Frustrating spins 7/2 on a bow tie

All 5 sites have spin s = 7/2. H = Σ J Sᵢ·Sⱼ over 6 bonds:
J = 1 on 1–2, 1–3, 1–4, 4–5
J = x on 1–5, 2–3
As x rises from 0, bound the first point x* at which the ground state's total spin changes.

Bounds are rounded outwards (lower ones down, upper ones up), and the intercepts and slopes of the states' lines are rounded up. Percentages come from the printed bounds.

Write H = A + xB. For x ≤ 0, Lieb–Mattis applies to the sublattices {1,5} and {2,3,4}, of spins 2×7/2 = 7 and 3×7/2 = 21/2, so S = 7/2. Let E be the lowest energy with S = 7/2, and F that of the other 17 sectors. Certified diagonalization (0.1 s) gives, at x = 0:
S | multiplets | energy ≥ | slope ⟨B⟩ ≤
1/2 | 80 | −44.055 | 6.237
3/2 | 154 | −47.485 | 11.207
5/2 | 216 | −50.929 | 17.180
7/2 | 260 | −54.384 | 24.158
9/2 | 280 | −52.996 | 22.648
11/2 | 280 | −51.149 | 20.889
13/2 | 264 | −48.728 | 18.980
The 11 sectors left out have energy ≥ −45.591.

Split B into solvable pieces:
  S₁·S₅ ≥ −(7/2)×(7/2 + 1) = −15.75
  S₂·S₃ ≥ −(7/2)×(7/2 + 1) = −15.75
So B ≥ −15.75 − 15.75 = −31.5. By Weyl, F ≥ −52.996 − 31.5x while E's state at x = 0 gives E ≤ −54.383 + 24.158x, so x* ≥ 1.387/55.658 ≥ 0.0249.

E and F are concave, so they lie above their chords and below their states' lines ⟨A⟩ + x⟨B⟩. The spin holds while one of E's lines is under F's chords, and has changed once one of F's lines is under E's chords. A coarse scan first finds the spin changed at x = 0.5, so start there.
x = 0.5: E ≥ −42.396 with line −54.239 + 23.688x, and F ≥ −42.426 (S = 5/2) with line −50.789 + 16.729x.
  −54.239 + 23.688x minus F's chord is −1.243 at 0 and 0.031 at 0.5, so x* ≥ 0.5×1.243/1.274 ≥ 0.4878.
  −50.789 + 16.729x minus E's chord is 3.595 at 0 and −0.0285 at 0.5, so x* ≤ 0.5×3.595/3.6235 ≤ 0.4961.
x = 0.49: E ≥ −42.6329 with line −54.2484 + 23.7054x, and F ≥ −42.5933 (S = 5/2) with line −50.7986 + 16.7458x.
  [0, 0.49] is safe: at worst, at 0.49, −42.632 < −42.594.
  −54.2484 + 23.7054x minus F's chord is −0.039454 at 0.49 and 0.0303 at 0.5, so x* ≥ 0.49 + 0.01×0.039454/0.069754 ≥ 0.4956.
  −50.7986 + 16.7458x minus E's chord is 0.039742 at 0.49 and −0.0297 at 0.5, so x* ≤ 0.49 + 0.01×0.039742/0.069442 ≤ 0.4958.

So 0.4956 ≤ x* ≤ 0.4958. The width is 0.040% of the lower end, and Weyl's bound reached 5.0% of that end. To first order in x, S = 5/2 would cross at (−50.929 + 54.384)/(24.158 − 17.18) ≈ 0.495. Classical spins start to cant near 0.500. Further diagonalization finds a ground state with S = 5/2 at x = 0.497, 0.5, 1, 1.5, 2 and 3; S = 7/2 at x = 5 and 10.